16 quantum particles joined as a 4 × 4 grid: bounds from springs

16 distinguishable particles of mass 1, except that numbers 2, 3, 5, 8, 9, 12, 14 and 15 have mass 4, move in the one-dimensional continuum at zero total momentum. They are bonded along 1–2, 1–5, 2–3, 2–6, 3–4, 3–7, 4–8, 5–6, 5–9, 6–7, 6–10, 7–8, 7–11, 8–12, 9–10, 9–13, 10–11, 10–14, 11–12, 11–15, 12–16, 13–14, 14–15, 15–16, and H = Σpᵢ²/2mᵢ + Σ_bonds v(r), with ħ = 1. Bound the ground-state energy E for v = ln r and v = r.

Bounds are rounded outwards (lower ones down, upper ones up), and the constants in their formulas in the safe direction. Percentages come from the printed numbers.

If the kinetic energy is at least Σap², with each p conjugate to its bond, then E is at least the sum of the lowest levels e(a) of ap² + v. The naive split divides each particle's 1/2m equally among its bonds. Any springs kr²/2 on the bonds give a split that wastes nothing: if their ground state has ⟨r²⟩ = (1/2)D on a bond, then a = kD²/2 and p = Σₗ⟨rₗ·r⟩pₗ/⟨r²⟩ (optimized Hall–Post). In the tables D, a and e are rounded down in turn, and sums count each bond of a row. For k = 1 the normal modes' z = ω² solve (2z − 1)(z − 1)(z − 2)(2z − 5)(2z² − 5z + 1)²(2z² − 10z + 7)²(z³ − 9z² + 19z − 8) = 0, and are 0.219, 0.219, 0.500, 0.561, 0.842, 0.842, 1, 2, 2.28, 2.28, 2.34, 2.50, 4.16, 4.16, 6.10, so Σω = ΣD ≈ 19.32.
bonds | naive a | D | a
1–2, 1–5, 3–4, 4–8, 9–13, 12–16, 13–14, 15–16 | 1/4 + 1/24 = 7/24 | 0.90020 | 0.40518
2–3, 5–9, 8–12, 14–15 | 1/24 + 1/24 = 1/12 | 0.55849 | 0.15595
2–6, 3–7, 5–6, 7–8, 9–10, 10–14, 11–12, 11–15 | 1/24 + 1/8 = 1/6 | 0.75691 | 0.28645
6–7, 6–10, 7–11, 10–11 | 1/8 + 1/8 = 1/4 | 0.95742 | 0.45832

For v = ln r, scaling gives e(a) ≥ −0.529838 + (ln a)/2. The best springs obey k ∝ 1/D, solved by iteration (0.3 s) and rounded.
bond | naive e | e at k = 1 | tuned k | D | a | e
1–2 (×8) | −1.146 | −0.9816 | 0.48 | 1.2718 | 0.3881 | −1.0031
2–3 (×4) | −1.773 | −1.4590 | 1 | 0.6091 | 0.1855 | −1.3722
2–6 (×8) | −1.426 | −1.1550 | 0.62 | 0.9830 | 0.2995 | −1.1327
6–7 (×4) | −1.223 | −0.9200 | 0.46 | 1.3235 | 0.4028 | −0.9845
Summing over bonds gives E ≥ −32.560 (naive), −26.6088 (k = 1) and −26.5132 (tuned k). Parabolas α + 10.8 kr²/2 that touch v lie above it, so envelope theory gives Σα + (1/2)Σω ≤ −34.153 + 7.316 × √10.8, and E ≤ −10.110. A Gaussian with variances sD has ⟨H⟩ ≤ 1.8290/s + 12 ln s − 14.781, so E ≤ −25.354 at s = 0.152. Write it as exp(−ρ²/4s). Any function of this hyperradius ρ sees at most −0.48774∇² + 24 ln ρ − 46.459 in 15 dimensions, the operator that reproduces those terms, so E ≤ −25.485.
Thus −26.5132 ≤ E ≤ −25.485. Relative to ⟨T⟩ = 12, the three splits fall short by 59%, 9.4% and 8.6%, and the envelope misses by 128%. Tuning the springs closes 9% of the gap left at k = 1.

For v = r, scaling gives e(a) ≥ 1.01879 a^(1/3). The best springs obey k ∝ 1/√D, solved by iteration (0.3 s) and rounded.
bond | naive e | e at k = 1 | tuned k | D | a | e
1–2 (×8) | 0.675 | 0.75387 | 0.75 | 1.03084 | 0.39848 | 0.74969
2–3 (×4) | 0.444 | 0.54837 | 1 | 0.58029 | 0.16836 | 0.56255
2–6 (×8) | 0.560 | 0.67158 | 0.83 | 0.83929 | 0.29232 | 0.67614
6–7 (×4) | 0.641 | 0.78549 | 0.73 | 1.09193 | 0.43519 | 0.77204
Summing over bonds gives E ≥ 14.220 (naive), 16.73904 (k = 1) and 16.74500 (tuned k). Parabolas α + 2.28 kr²/2 that touch v lie above it, so envelope theory gives Σα + (1/2)Σω ≤ 6.532 + 8.634 × √2.28, and E ≤ 19.570. A Gaussian with variances sD has ⟨H⟩ ≤ 2.1585/s + 18.095 √s, so E ≤ 16.835 at s = 0.385. Functions of its hyperradius see at most −0.57560∇² + 4.7506 ρ in 15 dimensions, so E ≤ 16.822.
Thus 16.74500 ≤ E ≤ 16.822. Relative to the best upper bound, the three splits fall short by 15%, 0.49% and 0.46%, and the envelope misses by 16%. Tuning the springs closes 7% of the gap left at k = 1.